The lowest level of charges 4 and −1 in a plane at R = 0.24, by local energies

In atomic units and in the 2D continuum, one electron has h = −∇²/2 − 4/r₁ + 1/r₂, with the two centres fixed 0.24 apart. Bound its lowest energy E.

Final and intermediate bounds are rounded outwards (lower ones down, upper ones up), with their coefficients and those of P rounded in the safe direction. Gaps come from the printed bounds.

1. One centre. Dropping 1/r₂ leaves an atom, whose lowest level here has n = 1/2: E ≥ −4²/(1/2) = −32.

2. Separation. Put ξ = (r₁ + r₂)/0.24, η = (r₂ − r₁)/0.24, x = (1 − η)/2 and ψ = (ξ + c)^σ·e^(βη − pξ)P(x), with σ = 0.72/(2p) − 1/2. Then hψ/ψ + 2p²/0.24² = (GP/P − f)/(2r₁r₂), where y = 1/(ξ + c),
f = σ[2pc + σ − 2(p(c² − 1) + c(σ − 1/2))y + (σ − 1)(c² − 1)y²] and GP = x(1 − x)(4(p² − β²)P + 4βP′ − P″) + (1 − 2x)((β − 1.2)P − (1/2)P′).
By Barta's inequality, P > 0 and GP ≥ P·max f prove that h is at least −2p²/R², with R the distance between the centres. P comes from the power series, and a polynomial is nonnegative on [0, 1] if its coefficients' running sums are.
At p = 0.907, σ = 0.72/1.814 − 1/2 ≈ −0.10309, and c = 1.3 gives f ≤ −0.2324 − 0.0326y + 0.0785y² ≤ −0.2317 for 0 < y ≤ 1/2.3.
With β = 0.9, P = 1 − 0.14x has GP + 0.2317P = 0.0017 + 0.016158x + 0.36232056x² + 0.00708344x³, with running sums 0.0017, 0.017858, 0.38017856, 0.387262.
So E ≥ −2·0.907²/0.24² ≥ −28.5643.
At p = 0.895, σ = 0.72/1.79 − 1/2 ≈ −0.097765, and c = 1.3 gives f ≤ −0.2179 − 0.0311y + 0.0741y² ≤ −0.2174 for 0 < y ≤ 1/2.3.
With β = 0.6, P = 1 − 0.766x + 0.217x² − 0.049x³ has GP + 0.2174P = 0.0004 + 0.0017716x − 0.0021248x² + 0.1778577x³ − 0.1752506x⁴ + 0.0864409x⁵, with running sums 0.0004, 0.0021716, 0.0000468, 0.1779045, 0.0026539, 0.0890948.
So E ≥ −2·0.895²/0.24² ≥ −27.8134.
At p = 0.8914, σ = 0.72/1.7828 − 1/2 ≈ −0.096141, and c = 1.3 gives f ≤ −0.21357 − 0.03074y + 0.07272y² ≤ −0.21318 for 0 < y ≤ 1/2.3.
With β = 0.5, P = 1 − 0.9737x + 0.3771x² − 0.1176x³ + 0.0182x⁴ − 0.0049x⁵ has GP + 0.21318P = 0.00003 − 0.000007526x − 0.000020217408x² + 0.000540116672x³ + 0.001507347952x⁴ + 0.006588857072x⁵ − 0.008180481904x⁶ + 0.010674041616x⁷, with running sums 0.00003, 0.000022474, 0.000002256592, 0.000542373264, 0.002049721216, 0.008638578288, 0.000458096384, 0.011132138.
So E ≥ −2·0.8914²/0.24² ≥ −27.5901.

3. The reverse inequality. If GP ≤ fP everywhere, ψ is a trial state with energy at most −2p²/0.24². With c = 1.3, p = 0.889 gives f ≥ −0.210666 − 0.030446y + 0.071818y² ≥ −0.21390.
With β = 0.5, P = 1 − 0.9722x + 0.3725x² − 0.1173x³ + 0.0168x⁴ − 0.0055x⁵ − 0.0003x⁶ has GP + 0.21390P = −0.00022958x − 0.0004865548x² + 0.0000981248x³ − 0.0002333832x⁴ − 0.0009782656x⁵ − 0.0151508032x⁶ + 0.0144186768x⁷ + 0.0006483852x⁸, with running sums 0, −0.00022958, −0.0007161348, −0.00061801, −0.0008513932, −0.0018296588, −0.016980462, −0.0025617852, −0.0019134.
So E ≤ −2·0.889²/0.24² ≤ −27.4417.

Result: −27.5901 ≤ E ≤ −27.4417. Relative to the trial state's total binding, 27.4417, the gaps are 16.6% (one centre), 4.1% (P of degree 1), 1.4% (P of degree 3) and 0.54% (P of degree 5). Numerical separation gives −27.5393 (uncertified), 0.0508 above the lower bound and 0.0976 below the upper. At p = 0.8914, the best functions of ξ and η would have max f ≈ −0.214150 and min GP/P ≈ −0.212657 (uncertified), where the proof has −0.21318 for both.
With the centres' own energy −4/0.24, the total lies between −44.2568 and −44.1083, at least 12.1083 below the separated limit −32.

Second case. One electron has h = −∇²/2 − 4/r₁ + 1/r₂, with the two centres fixed 0.36 apart.

1. One centre. As in the last case.

2. Separation. Put ξ = (r₁ + r₂)/0.36, η = (r₂ − r₁)/0.36, x = (1 − η)/2 and ψ = (ξ + c)^σ·e^(βη − pξ)P(x), with σ = 1.08/(2p) − 1/2. Then hψ/ψ + 2p²/0.36² = (GP/P − f)/(2r₁r₂), where y = 1/(ξ + c),
f = σ[2pc + σ − 2(p(c² − 1) + c(σ − 1/2))y + (σ − 1)(c² − 1)y²] and GP = x(1 − x)(4(p² − β²)P + 4βP′ − P″) + (1 − 2x)((β − 1.8)P − (1/2)P′).
At p = 1.381, σ = 1.08/2.762 − 1/2 ≈ −0.10898, and c = 1.204 gives f ≤ −0.3505 − 0.0244y + 0.0544y² ≤ −0.3503 for 0 < y ≤ 1/2.204.
With β = 1.6, P = 1 + 0.3x has GP + 0.3503P = 0.0003 + 0.053734x + 0.0279492x² + 0.7834068x³, with running sums 0.0003, 0.054034, 0.0819832, 0.86539.
So E ≥ −2·1.381²/0.36² ≥ −29.4315.
At p = 1.3743, σ = 1.08/2.7486 − 1/2 ≈ −0.10707, and c = 1.204 gives f ≤ −0.34287 − 0.02420y + 0.05330y² ≤ −0.34287 for 0 < y ≤ 1/2.204.
With β = 1.1, P = 1 − 0.7143x + 0.1708x² − 0.0515x³ has GP + 0.34287P = 0.00002 + 0.000279919x + 0.000407195972x² + 0.014043409796x³ + 0.004199524292x⁴ + 0.13981230094x⁵, with running sums 0.00002, 0.000299919, 0.000707114972, 0.014750524768, 0.01895004906, 0.15876235.
So E ≥ −2·1.3743²/0.36² ≥ −29.1467.

3. The reverse inequality. If GP ≤ fP everywhere, ψ is a trial state with energy at most −2p²/0.36². With c = 1.204, p = 1.3709 gives f ≥ −0.338987 − 0.024056y + 0.052764y² ≥ −0.34173.
With β = 1, P = 1 − 0.9165x + 0.3184x² − 0.1155x³ − 0.0048x⁴ has GP + 0.34173P = −0.00002 − 0.000228305x − 0.00048913346x² + 0.000590479676x³ − 0.476429339436x⁴ + 0.458503623468x⁵ + 0.016883842752x⁶, with running sums −0.00002, −0.000248305, −0.00073743846, −0.000146958784, −0.47657629822, −0.018072674752, −0.001188832.
So E ≤ −2·1.3709²/0.36² ≤ −29.0025.

Result: −29.1467 ≤ E ≤ −29.0025. Relative to the trial state's total binding, 29.0025, the gaps are 10.3% (one centre), 1.5% (P of degree 1) and 0.50% (P of degree 3). Numerical separation gives −29.0940 (uncertified). At p = 1.3743, the best functions of ξ and η would have max f ≈ −0.343457 and min GP/P ≈ −0.341125 (uncertified), where the proof has −0.34287 for both.
With the centres' own energy −4/0.36, the total lies between −40.2579 and −40.1136, at least 8.1136 below the separated limit −32.